Exactly solvable pieces for the spin-1 Heisenberg model on the J₁–J₂ pyrochlore lattice, J = (1, 1/2)

Spins 1 sit on the infinite J₁–J₂ pyrochlore lattice. Its 3D cell has four sites (A1 to A4), and A2(0,0,1) is A2 shifted by (0,0,1) cells. Each cell's 36 bonds form two symmetry classes:
class 1, J₁ = 1: A1–A2, A1–A2(0,0,1), A1–A3, A1–A3(1,0,0), A1–A4, A1–A4(0,1,0), A2–A3(1,0,0), A2–A3(0,0,−1), A2–A4(0,1,0), A2–A4(0,0,−1), A3–A4, A3–A4(−1,1,0) (first neighbours, making a connected net)
class 2, J₂ = 1/2: A1–A2(−1,0,0), A1–A2(0,−1,0), A1–A2(1,0,1), A1–A2(0,1,1), A1–A3(0,1,0), A1–A3(0,0,−1), A1–A3(1,−1,0), A1–A3(1,0,1), A1–A4(1,0,0), A1–A4(0,0,−1), A1–A4(−1,1,0), A1–A4(0,1,1), A2–A3, A2–A3(0,1,0), A2–A3(1,0,−1), A2–A3(1,−1,−1), A2–A4, A2–A4(1,0,0), A2–A4(0,1,−1), A2–A4(−1,1,−1), A3–A4(−1,0,0), A3–A4(0,1,0), A3–A4(−1,0,−1), A3–A4(0,1,1) (second neighbours, making a connected net)
H = Σ J Sᵢ·Sⱼ counts each bond once, with ħ = 1. Bound the ground-state energy per site, e.

Decimal bounds are rounded outwards (lower ones down, upper ones up). Gaps and percentages come from the printed numbers.

Let cₖ be the mean of ⟨S·S⟩ over class k. The classes have 3 and 6 bonds per site, so e = 3c₁ + 3c₂. An operator inequality on a small piece, averaged over its symmetry copies, constrains c₁ and c₂ in any state. Minimizing e under such constraints gives a lower bound. A piece's sites are numbered as listed, and a sum of spins shares its letter with its quantum number.

Single bonds allow −2 ≤ c₁, c₂ ≤ 1, so e ≥ −12, with the optimum c = (−2, −2).

Stars.
(a) On the six-arm star {A1, A2, A3, A4, A2(0,0,1), A3(1,0,0), A4(0,1,0)}, K = S₂+…+S₇ and T = S₁+K give S₁·K = (1/2)T(T+1) − (1/2)K(K+1) − 1, with minimum −7 at (K, T) = (6, 5) (next −6 at (5, 4), then −5 at (4, 3)). Its six bonds of class 1 give 6c₁ ≥ −7, which the last optimum's −12 violates.
(b) On the 18-arm star {A1, A2, A3, A4, A2(−1,0,0), A2(0,−1,0), A2(0,0,1), A3(1,0,0), A3(0,1,0), A3(0,0,−1), A4(1,0,0), A4(0,1,0), A4(0,0,−1), A2(1,0,1), A2(0,1,1), A3(1,−1,0), A3(1,0,1), A4(−1,1,0), A4(0,1,1)}, K = S₂+…+S₁₉ and T = S₁+K give S₁·K = (1/2)T(T+1) − (1/2)K(K+1) − 1, with minimum −19 at (K, T) = (18, 17) (next −18 at (17, 16), then −17 at (16, 15)). Its six class-1 and twelve class-2 bonds give 6c₁ + 12c₂ ≥ −19, which the last optimum's −36 violates.
By (a) and (b), e = (1/4)(6c₁) + (1/4)(6c₁ + 12c₂) ≥ −7/4 − 19/4 = −13/2, now at c = (−7/6, −1).

Simplices.
(c) On the triangle {A1, A2(−1,0,0), A3(0,0,−1)}, T = S₁+S₂+S₃ gives S₁·S₂ + S₁·S₃ + S₂·S₃ = (1/2)T(T+1) − 3, with minimum −3 at T = 0 (next −2 at 1, then 0 at 2). Its three bonds of class 2 give 3c₂ ≥ −3, which the last optimum's −3 just meets.
(d) On the tetrahedron {A1, A2, A3, A4}, T = S₁+S₂+S₃+S₄ gives S₁·S₂ + S₁·S₃ + S₁·S₄ + S₂·S₃ + S₂·S₄ + S₃·S₄ = (1/2)T(T+1) − 4, with minimum −4 at T = 0 (next −3 at 1, then −1 at 2). Its bonds 1–2, 1–3, 1–4, 3–4 (class 1) and 2–3, 2–4 (class 2) give 4c₁ + 2c₂ ≥ −4, which the last optimum's −20/3 violates.
By (c) and (d), e = (1/2)(3c₂) + (3/4)(4c₁ + 2c₂) ≥ −3/2 − 3 = −9/2, now at c = (−1/2, −1).

Complete multipartite pieces gain nothing, as c = (−1/2, −1) still satisfies all 14 inequalities kept for these pieces, which aren't listed here.

Pieces with weighted inner bonds.
(e) On the 6-site piece {A4, A4(1,0,0), A4(0,0,−1), A1, A2, A3(1,0,0)}, K = S₁+S₂+S₃, L = S₄+S₅+S₆ and T = K+L give K·L + 2(S₄·S₅ + S₄·S₆ + S₅·S₆) = (1/2)T(T+1) + (1/2)L(L+1) − (1/2)K(K+1) − 6, with minimum −8 at (K, L, T) = (3, 1, 2) and (3, 2, 1) (next −7 at (2, 1, 1)). Its six class-1 and six class-2 bonds, counted with their weights, give 9c₁ + 6c₂ ≥ −8, which the last optimum's −21/2 violates.
(f) On the 6-site piece {A1, A2(−1,0,0), A3(0,0,−1), A3, A4, A4(−1,1,0)}, K = S₁+S₂, L = S₅+S₆, M = S₄+L, N = S₃+M and T = K+N give 4K·N + 2S₄·L + 9S₁·S₂ = 2T(T+1) − 2N(N+1) + M(M+1) − L(L+1) + (5/2)K(K+1) − 20, with minimum −27 at (K, L, M, N, T) = (1, 2, 1, 2, 1), (1, 2, 2, 3, 2) and (2, 2, 3, 4, 2) (next −25 at (1, 2, 3, 4, 3) and (2, 2, 2, 3, 1)). Its six class-1 and five class-2 bonds, counted with their weights, give 20c₁ + 25c₂ ≥ −27, which the last optimum's −35 violates.
By (e) and (f), e = (1/7)(9c₁ + 6c₂) + (3/35)(20c₁ + 25c₂) ≥ −8/7 − 81/35 = −121/35, now at c = (−38/105, −83/105).

Trial states give upper bounds.
Put A3 and A4 down and A1 and A2 up in every cell. Then 8 of 12 and 16 of 24 bonds are antiparallel, so c = (−1/3, −1/3) and e ≤ −2.
On each antiparallel bond, with i up and j down, now apply exp(−2iθ SˣᵢSʸⱼ), and write s = sin θ, u = cos θ. These gates commute, and a partner of spin S shortens a site's mean spin by u^(2S). Summing 2S over a site's partners gives m = 24. With g = uᵐ⁻¹, a gated bond's ⟨S·S⟩ is multiplied by gᵢgⱼ + s(gᵢ + gⱼ), and any other's by u^(2S) for each partner that its ends don't share:
  c₁ = (1/3)u¹⁶ − (2/3)u⁴⁶ − (4/3)su²³
  c₂ = (1/3)u³² − (2/3)u⁴⁶ − (4/3)su²³
At s = 0.06, c ≈ (−0.3665, −0.3757) and e ≤ −2.2266.

Each row keeps the pieces above it, except in the last column. Gaps run from the exact fractions above to the −2.2266 of the gated state, relative to its magnitude.
pieces added | inequalities kept for these pieces (the strongest for each left side) | e ≥ | gap | e ≥ from these and single bonds
single bonds | 4 | −12.0000 | 439% | −12.0000
stars | 4 | −6.5000 | 192% | −6.5000
simplices | 4 | −4.5000 | 102% | −4.5000
complete multipartite pieces | 14 | −4.5000 | 102% | −6.7500
pieces with weighted inner bonds | 323 | −3.4572 | 55% | −3.4572
The last column also rests on:
  8c₁ + 8c₂ ≥ −18, from equal weights on the complete bipartite graph of 2 + 8 sites {A1, A2, A3, A4, A3(1,0,0), A3(0,1,0), A3(0,0,−1), A4(1,0,0), A4(0,1,0), A4(0,0,−1)}
  for complete multipartite pieces, e = (3/8)(8c₁ + 8c₂) ≥ −27/4
Of the inequalities kept in all rows together, 338 aren't printed above, as no bound in the table needs them.

So −3.4572 ≤ e ≤ −2.2266. The gated state leaves slack 2.4473 in (e) and 10.2775 in (f). Multiplied by 1/7 and 3/35, that is 28% and 72% of the gap of 1.2306. With e ≤ −2.2266, single bonds and the lettered inequalities force −1.167 ≤ c₁ ≤ 0.258; −1.000 ≤ c₂ ≤ 0.425.

Varying J₂ alone also uses:
  2c₁ + 6c₂ ≥ −6, from weights 2 (1–2) and 1 (1–3, 1–4, 1–5, 2–3, 2–4, 2–5) on the 5-site piece {A1, A2(−1,0,0), A4, A3(0,0,−1), A4(−1,1,0)}
  28c₁ + 39c₂ ≥ −41, from weights 15 (1–2), 6 (1–3, 1–4, 1–5, 1–6, 2–3, 2–4, 2–5, 2–6) and 2 (4–5, 4–6) on the 6-site piece {A1, A2(−1,0,0), A3(0,0,−1), A3, A4, A4(−1,1,0)}
  18c₁ ≥ −10, from weights 2 (1–2, 1–3, 1–4, 1–5, 1–6, 1–7) and 1 (2–3, 2–4, 3–4, 5–6, 5–7, 6–7) on the 7-site piece {A1, A2, A3(1,0,0), A4(0,1,0), A3, A4, A2(0,0,1)}
  18c₁ + 6c₂ ≥ −12, from weights 2 (1–2, 1–3, 1–4, 1–5, 1–6, 1–7) and 1 (2–4, 2–5, 2–6, 2–7, 3–4, 3–5, 3–6, 3–7, 4–6, 4–7, 5–6, 5–7) on the 7-site piece {A1, A2, A2(0,0,1), A3, A3(1,0,0), A4, A4(0,1,0)}
  24c₁ + 6c₂ ≥ −15, from weights 3 (1–2, 1–3, 1–4, 1–5, 1–6, 1–7) and 1 (2–4, 2–5, 2–6, 2–7, 3–4, 3–5, 3–6, 3–7, 4–6, 4–7, 5–6, 5–7) on the 7-site piece {A1, A2, A2(0,0,1), A3, A3(1,0,0), A4, A4(0,1,0)}
The bound is then a broken line:
J₂ | optimal c | e ≥
0 to 1/8 | (−5/9, −5/18) | −5/3 − (5/3)J₂
1/8 to 1/6 | (−1/2, −1/2) | −3/2 − 3J₂
1/6 to 1/3 | (−4/9, −2/3) | −4/3 − 4J₂
1/3 to 5/8 | (−38/105, −83/105) | −38/35 − (166/35)J₂
5/8 to 39/56 | (−7/20, −4/5) | −21/20 − (24/5)J₂
39/56 to 3/2 | (−2/15, −43/45) | −2/5 − (86/15)J₂
3/2 to 2 | (0, −1) | −6J₂